Three Coulomb attractions of strengths 6, 3 and 1 between masses 2, 3 and ∞

In the 3D continuum (ħ = 1), three particles with masses 2, 3 and ∞ have
H = p₁²/4 + p₂²/6 − 6/r₁₂ − 3/r₁₃ − 1/r₂₃.
E is the bottom of the spectrum, with particle 3 fixed.

Final and intermediate bounds are rounded outwards (lower ones down, upper ones up), with their coefficients rounded in the safe direction and the minima after the result to the nearest. Gaps come from the printed bounds.

1. Pairs. If the momentum k is conjugate to a separation r, then ak² − g/r is a hydrogen atom, so at least −g²/(4a). A sum of such terms is at least the sum of their minima. If each particle splits its kinetic energy equally among its pairs, they get a = 5/24, 1/8, 1/12, and E ≥ −(36/(5/24) + 9/(1/8) + 1/(1/12))/4 = −64.2.

2. Better shares. Each of these momenta is conjugate to its pair's separation, and is squared using p₃ as a name for −p₁ − p₂:
k₁₂ = p₁/2 − p₂/2, k₁₂² = p₁²/2 + p₂²/2 − p₃²/4
k₁₃ = 0.6p₁ − 0.4p₃, k₁₃² = 0.6p₁² − 0.24p₂² + 0.4p₃²
k₂₃ = 0.6p₂ − 0.4p₃, k₂₃² = −0.24p₁² + 0.6p₂² + 0.4p₃²
The kinetic energy is at least 0.34k₁₂² + 0.155k₁₃² + 0.0564k₂₃², term by term:
p₁²: (1/2)·0.34 + 0.6·0.155 − 0.24·0.0564 ≤ 1/4
p₂²: (1/2)·0.34 − 0.24·0.155 + 0.6·0.0564 ≤ 1/6
p₃²: −(1/4)·0.34 + 0.4·0.155 + 0.4·0.0564 ≤ 0
So E ≥ −(36/0.34 + 9/0.155 + 1/0.0564)/4 ≥ −45.42.

3. Local energy. The positive ψ = exp(−7.2r₁₂ − 6r₁₃ − 3r₂₃) cancels every 1/r, and by Barta's inequality E is at least the least value of
Hψ/ψ = −21.6 − 9 − 3/2 − 21.6·cos θ₁ − 7.2·cos θ₂,
where θᵢ is the triangle's angle at i. The cosine terms are largest on a line with particle 3 in the middle, where they give 21.6 + 7.2 = 28.8. So E ≥ −60.9.

4. A trial state. Any state's mean energy bounds E from above. Put r₁₂ = x + y, r₁₃ = x + z, r₂₃ = y + z, with volume r₁₂r₁₃r₂₃ dx dy dz. For the weight exp(−αx − βy − γz), let Π = αβγ. In units of 1/Π³, the overlap (the integral of 1) is 2(α + β + γ)(αβ + αγ + βγ) − 4Π, and the integral of 1/r₁₂ is 2α²β² + (α + β + γ)Π. By parts, ψ = e^(−F) has ⟨p²⟩ = ⟨∇²F⟩/2. Take ψ = exp(−5r₁₂/2 − 3r₁₃ − 3r₂₃).
ψ² has (α, β, γ) = (11, 11, 12), Π = 1452 and overlap 2·34·385 − 4·1452 = 20372. 1/r₁₂ gives 2·121² + 49368 = 78650, 1/r₁₃ gives 2·132² + 49368 = 84216 and 1/r₂₃ gives 2·132² + 49368 = 84216.
Then p₁² gives (5/2)·78650 + 3·84216 = 449273 and p₂² gives (5/2)·78650 + 3·84216 = 449273. The kinetic energy is (1/4)·449273 + (1/6)·449273 = 2246365/12 and the net attraction is 6·78650 + 3·84216 + 84216 = 808764.
Multiplying the exponents by λ gives ⟨H⟩ ≤ 9.1890λ² − 39.699λ. At λ ≈ 2.160, E ≤ −39.699²/(4·9.1890) ≤ −42.87.

Result: −45.42 ≤ E ≤ −42.87. Relative to the trial state's total binding, 42.87, the gaps are 49.8% (equal shares), 5.9% (tuned shares) and 42.1% (local energy). A large basis gives −43.42 (uncertified), 2 above the lower bound and 0.55 below the upper.

Since ⟨k²⟩ ≥ ⟨1/r⟩², step 2 also shows that the true ground state has Σ a(⟨1/r⟩ − g/(2a))² ≤ 45.42 − 42.87 = 2.55. Hence
⟨1/r₁₂⟩ lies within √(2.55/0.34) of 6/(2·0.34), so between 6.08 and 11.57; the trial state has 8.34.
⟨1/r₁₃⟩ lies within √(2.55/0.155) of 3/(2·0.155), so between 5.62 and 13.74; the trial state has 8.93.
⟨1/r₂₃⟩ lies within √(2.55/0.0564) of 1/(2·0.0564), so between 2.14 and 15.59; the trial state has 8.93.

Second case. Three particles with masses 2, 3 and ∞ have
H = p₁²/4 + p₂²/6 − 6/r₁₂ − 3/r₁₃ − 4/r₂₃.

1. Pairs. If each particle splits its kinetic energy equally among its pairs, they get a = 5/24, 1/8, 1/12, and E ≥ −(36/(5/24) + 9/(1/8) + 16/(1/12))/4 = −109.2.

2. Better shares. Each of these momenta is conjugate to its pair's separation, and is squared using p₃ as a name for −p₁ − p₂:
k₁₂ = 0.65p₁ − 0.35p₂, k₁₂² = 0.65p₁² + 0.35p₂² − 0.2275p₃²
k₁₃ = 0.8p₁ − p₃/5, k₁₃² = 0.8p₁² − 0.16p₂² + p₃²/5
k₂₃ = 0.7p₂ − 0.3p₃, k₂₃² = −0.21p₁² + 0.7p₂² + 0.3p₃²
The kinetic energy is at least 0.275k₁₂² + 0.122k₁₃² + 0.127k₂₃², term by term:
p₁²: 0.65·0.275 + 0.8·0.122 − 0.21·0.127 ≤ 1/4
p₂²: 0.35·0.275 − 0.16·0.122 + 0.7·0.127 ≤ 1/6
p₃²: −0.2275·0.275 + 0.2·0.122 + 0.3·0.127 ≤ 0
So E ≥ −(36/0.275 + 9/0.122 + 16/0.127)/4 ≥ −82.67.

3. Local energy. The positive ψ = exp(−7.2r₁₂ − 6r₁₃ − 12r₂₃) cancels every 1/r, and by Barta's inequality E is at least the least value of
Hψ/ψ = −21.6 − 9 − 24 − 21.6·cos θ₁ − 28.8·cos θ₂,
where θᵢ is the triangle's angle at i. The cosine terms are largest on a line with particle 3 in the middle, where they give 28.8 + 21.6 = 50.4. So E ≥ −105.

4. A trial state. Take ψ = exp(−r₁₂ − 3r₁₃/2 − 5r₂₃/2).
ψ² has (α, β, γ) = (5, 7, 8), Π = 280 and overlap 2·20·131 − 4·280 = 4120. 1/r₁₂ gives 2·35² + 5600 = 8050, 1/r₁₃ gives 2·40² + 5600 = 8800 and 1/r₂₃ gives 2·56² + 5600 = 11872.
Then p₁² gives 8050 + (3/2)·8800 = 21250 and p₂² gives 8050 + (5/2)·11872 = 37730. The kinetic energy is (1/4)·21250 + (1/6)·37730 = 69605/6 and the net attraction is 6·8050 + 3·8800 + 4·11872 = 122188.
Multiplying the exponents by λ gives ⟨H⟩ ≤ 2.8158λ² − 29.657λ. At λ ≈ 5.266, E ≤ −29.657²/(4·2.8158) ≤ −78.08.

Result: −82.67 ≤ E ≤ −78.08. Relative to the trial state's total binding, 78.08, the gaps are 39.9% (equal shares), 5.9% (tuned shares) and 34.5% (local energy). A large basis gives −78.73 (uncertified).

In the trial state at λ = 5.266, ⟨p₁²⟩ ≈ 143.03, ⟨p₂²⟩ ≈ 253.95 and ⟨p₃²⟩ ≈ 288.62. The pair terms of step 2 then average:
12: 0.275·116.19 − 6·10.289 ≈ −29.78, against the minimum −32.73
13: 0.122·131.52 − 3·11.248 ≈ −17.70, against the minimum −18.44
23: 0.127·234.31 − 4·15.174 ≈ −30.94, against the minimum −31.50

Third case. Three particles with masses 2, 3 and ∞ have
H = p₁²/4 + p₂²/6 − 6/r₁₂ − 4/r₁₃ − 1/r₂₃.

1. Pairs. If each particle splits its kinetic energy equally among its pairs, they get a = 5/24, 1/8, 1/12, and E ≥ −(36/(5/24) + 16/(1/8) + 1/(1/12))/4 = −78.2.

2. Better shares. Each of these momenta is conjugate to its pair's separation, and is squared using p₃ as a name for −p₁ − p₂:
k₁₂ = 0.45p₁ − 0.55p₂, k₁₂² = 0.45p₁² + 0.55p₂² − 0.2475p₃²
k₁₃ = 2p₁/3 − p₃/3, k₁₃² = 2p₁²/3 − 2p₂²/9 + p₃²/3
k₂₃ = 2p₂/3 − p₃/3, k₂₃² = −2p₁²/9 + 2p₂²/3 + p₃²/3
The kinetic energy is at least 0.313k₁₂² + 0.18k₁₃² + 0.0517k₂₃², term by term:
p₁²: 0.45·0.313 + (2/3)·0.18 − (2/9)·0.0517 ≤ 1/4
p₂²: 0.55·0.313 − (2/9)·0.18 + (2/3)·0.0517 ≤ 1/6
p₃²: −0.2475·0.313 + (1/3)·0.18 + (1/3)·0.0517 ≤ 0
So E ≥ −(36/0.313 + 16/0.18 + 1/0.0517)/4 ≥ −55.82.

3. Local energy. The positive ψ = exp(−7.2r₁₂ − 8r₁₃ − 3r₂₃) cancels every 1/r, and by Barta's inequality E is at least the least value of
Hψ/ψ = −21.6 − 16 − 3/2 − 28.8·cos θ₁ − 7.2·cos θ₂,
where θᵢ is the triangle's angle at i. The cosine terms are largest on a line with particle 3 in the middle, where they give 28.8 + 7.2 = 36. So E ≥ −75.1.

4. A trial state. Take ψ = exp(−3r₁₂/2 − 5r₁₃/2 − 2r₂₃).
ψ² has (α, β, γ) = (8, 7, 9), Π = 504 and overlap 2·24·191 − 4·504 = 7152. 1/r₁₂ gives 2·56² + 12096 = 18368, 1/r₁₃ gives 2·72² + 12096 = 22464 and 1/r₂₃ gives 2·63² + 12096 = 20034.
Then p₁² gives (3/2)·18368 + (5/2)·22464 = 83712 and p₂² gives (3/2)·18368 + 2·20034 = 67620. The kinetic energy is (1/4)·83712 + (1/6)·67620 = 32198 and the net attraction is 6·18368 + 4·22464 + 20034 = 220098.
Multiplying the exponents by λ gives ⟨H⟩ ≤ 4.5020λ² − 30.774λ. At λ ≈ 3.418, E ≤ −30.774²/(4·4.5020) ≤ −52.58.

Result: −55.82 ≤ E ≤ −52.58. Relative to the trial state's total binding, 52.58, the gaps are 48.7% (equal shares), 6.2% (tuned shares) and 42.8% (local energy). A large basis gives −53.29 (uncertified).

In the trial state at λ = 3.418, ⟨p₁²⟩ ≈ 136.74, ⟨p₂²⟩ ≈ 110.46 and ⟨p₃²⟩ ≈ 157.19. The pair terms of step 2 then average:
12: 0.313·83.381 − 6·8.7782 ≈ −26.57, against the minimum −28.75
13: 0.18·119.01 − 4·10.736 ≈ −21.52, against the minimum −22.22
23: 0.0517·95.650 − 9.5744 ≈ −4.63, against the minimum −4.84